Sums of squares for the gap of a 6-state chain with a matrix-product ground state

On an infinite chain with the states |0⟩, |1⟩, |2⟩, |3⟩, |4⟩, |5⟩, Ω has amplitudes ⋯A(s₁)A(s₂)⋯, where
A(0) = [[1,0,0], [0,−1,0], [0,0,2]]
A(1) = [[0,0,1], [0,0,0], [0,0,0]]
A(2) = [[0,0,0], [1,0,0], [0,1,0]]
A(3) = [[0,1,0], [0,0,−2], [0,0,0]]
A(4) = [[0,0,0], [0,0,0], [1,0,0]]
A(5) = [[0,0,0], [3,0,0], [0,1,0]]
In H = Σhᵢ, each h projects 2 adjacent sites on the kernel of their density matrix in Ω. Bound the bulk gap Δ.

All bounds are rounded outwards (lower ones down, upper ones up). The percentage width comes from the printed bounds.

The entries of A(s₁)A(s₂) give the 2-site states that occur in Ω:
(1,1): |00⟩ + |14⟩ + |32⟩ + 3|35⟩
(1,2): |03⟩ + |12⟩ + |15⟩ − |30⟩
(1,3): |01⟩ + 2|10⟩ − 2|33⟩
(2,1): −|02⟩ − 3|05⟩ + |20⟩ − 2|34⟩ + 3|50⟩
(2,2): |00⟩ + |23⟩ − 2|32⟩ − 2|35⟩ + 3|53⟩
(2,3): 2|03⟩ + |21⟩ − 4|30⟩ + 3|51⟩
(3,1): 2|04⟩ + |22⟩ + 3|25⟩ + |40⟩ + |52⟩ + 3|55⟩
(3,2): 2|02⟩ + 2|05⟩ − |20⟩ + |43⟩ − |50⟩
(3,3): 4|00⟩ − 2|23⟩ + |41⟩ − 2|53⟩
They span 9 of 36 dimensions. Products of length 2 span all 3×3 matrices and 3 sites have exactly 9 zero-energy states. So on any longer stretch those differ only by their end indices, and Ω is the infinite chain's only one. The range of h, split into the parts P that it does not mix, is the orthogonal complement, spanned by these vectors:
P₁: |11⟩; |13⟩; |24⟩; |31⟩; |42⟩; |44⟩; |45⟩; |54⟩
P₂: |14⟩ + |23⟩ − |32⟩ − |53⟩; 2|14⟩ + |32⟩ − |35⟩; |00⟩ − 2|14⟩ + |23⟩ + |32⟩ − 2|41⟩; |14⟩ − 2|23⟩ − |32⟩ − 4|41⟩
P₃: |10⟩ + |33⟩; 2|01⟩ − |10⟩
P₄: |02⟩ − |05⟩ + |34⟩; |02⟩ + |20⟩ − |43⟩; |20⟩ − |34⟩ − |50⟩; |05⟩ + 2|20⟩ + |34⟩ + |43⟩ + |50⟩
P₅: |12⟩ − |15⟩; |03⟩ − |12⟩ + |21⟩ − |51⟩; |03⟩ − |21⟩ + |30⟩ + |51⟩; |12⟩ + |21⟩ + |30⟩ + |51⟩
P₆: |22⟩ − |40⟩; |22⟩ − |52⟩; |25⟩ − |55⟩; |04⟩ + |22⟩ − |25⟩; |04⟩ − |40⟩ − |52⟩

The transfer map E(X) = ΣA(s)XA(s)ᵀ is [[1,1,1], [10,1,4], [1,2,4]] on X₁₁,X₂₂,X₃₃, [[−1,−2], [4,−2]] on X₁₂,X₂₃ (likewise transposed) and 2 on X₁₃ (likewise transposed). From (x − 2)²(x − 7)(x² + 3x + 10)²(x² + x − 3) = 0 its top eigenvalue is λ = 7, with left eigenvector L = diag(2, 1, 2) and right R = diag(5, 17, 13). The next in modulus is 3.16e^(±0.66πi), so the correlation length is 1.26.

One site has density matrix [[131,0,0,0,0,0], [0,26,0,0,0,0], [0,0,39,0,0,49], [0,0,0,86,0,0], [0,0,0,0,10,0], [0,0,49,0,0,79]]/371. A single mode Σₓe^(ikx)(Oₓ − ⟨O⟩)Ω is orthogonal to Ω, so Δ is at most its energy f/S, where f and S are the Fourier sums over all x of ⟨O₀†HOₓ⟩ and of the connected Cₓ = ⟨O₀†Oₓ⟩. Cₓ and S come from unrounded values. The 9 best distinct bounds from the |s⟩⟨t|, with k the best multiple of π/2 or π/3 for each O:
O | ⟨O⟩ | C₀, C₁, C₂ | f | k | S | Δ ≤
|0⟩⟨0| | 131/371 | 0.228, 0.0459, 0.00729 | 0.2191 − 0.05092 cos k | 0 | 0.3389 | 0.497
|0⟩⟨1| | 0 | 26/371, 52/2597, 0.00572 | 0.05401 + 0.004783 cos k | 0 | 234/1855 | 0.467
|0⟩⟨2| | 0 | 39/371, −73/2597, 0.0103 | 0.0886 − 0.00198 cos k | π | 0.173 | 0.524
|0⟩⟨3| | 0 | 86/371, −138/2597, 0.0173 | 0.2016 − 0.02107 cos k | π | 0.3547 | 0.628
|0⟩⟨4| | 0 | 10/371, 20/2597, 40/18179 | 0.02648 + 0.001840 cos k | 0 | 18/371 | 0.584
|0⟩⟨5| | 0 | 79/371, −113/2597, 0.0175 | 0.2216 + 0.003798 cos k | π | 0.3223 | 0.676
|3⟩⟨1| | 0 | 26/371, 0, −0.0114 | 0.04736 + 0.01240 cos k | 2π/3 | 0.09319 | 0.442
|5⟩⟨0| | 0 | 131/371, −113/2597, 0.0175 | 0.373 + 0.104 cos k | π | 0.462 | 0.583
|5⟩⟨4| | 0 | 10/371, 0, −60/18179 | 0.02446 + (13/2597) cos k | 2π/3 | 0.03362 | 0.654
Optimizing a plane wave of one tensor B that replaces the A's on 1, 2 sites (45, 270 parameters, 0.2 s) gives Δ ≤ 0.152, 0.129 at k = 2π/3.

Lower bounds. Let εₘ be the least nonzero level of m consecutive terms with open ends. Terms more than 1 apart commute, so their products are ≥ 0, and ‖h‖ ≤ 1. Squaring the block and adding its translates, as Knabe did, then gives Δ ≥ (mεₘ − 1)/(m − 1), which no length below makes positive. More flexibly, a semidefinite program makes Σᵢⱼhᵢhⱼ/(m − |i − j|) − γΣhᵢ/m + Y⊗1 − 1⊗Y ≥ 0 on the block, where Y acts on the excited states of m − 1 terms, within each class of strings that they connect. Over all translates Y cancels and only distant products are missing, so H² ≥ γH and Δ ≥ γ.
m | largest matrix | εₘ ≥ | unknowns in Y | γ | seconds
2 | 36 | 0.1063 | 56 | fails (≈ −0.38) | 0.07
3 | 184 | 0.1026 | 2525 | 0.0655 | 9

What mattered at m = 3. Each version of that inequality is limited by a worst block state (uncertified), whose products at distance 0, 1, … add up to about the best γ, in units of its energy. With Y = 0 it has 17, 52, 31% of its energy on successive terms, whereas Y forces equal shares.
version | % of its energy in the leading parts of h | products by distance | γ
Y = 0 | P₂: 28, P₄: 24, P₆: 18, P₅: 14, the rest: 16 | 1.000, −1.358, 0.054 | none
no products beyond distance 1 | P₄: 22, P₂: 20, P₅: 19, P₆: 19, the rest: 20 | 1.000, −1.170 | none
full | P₄: 25, P₆: 24, P₂: 19, P₅: 16, the rest: 16 | 1.0000, −1.0157, 0.0813 | 0.0655
The best trial state puts 11, 13, 1, 31, 10, 34% of its energy in P₁, P₂, P₃, P₄, P₅, P₆.

So 0.0655 ≤ Δ ≤ 0.129, a width of 49% of the upper bound. A ring of 5 sites has gap 0.154 (uncertified), but these bounds are for the infinite chain.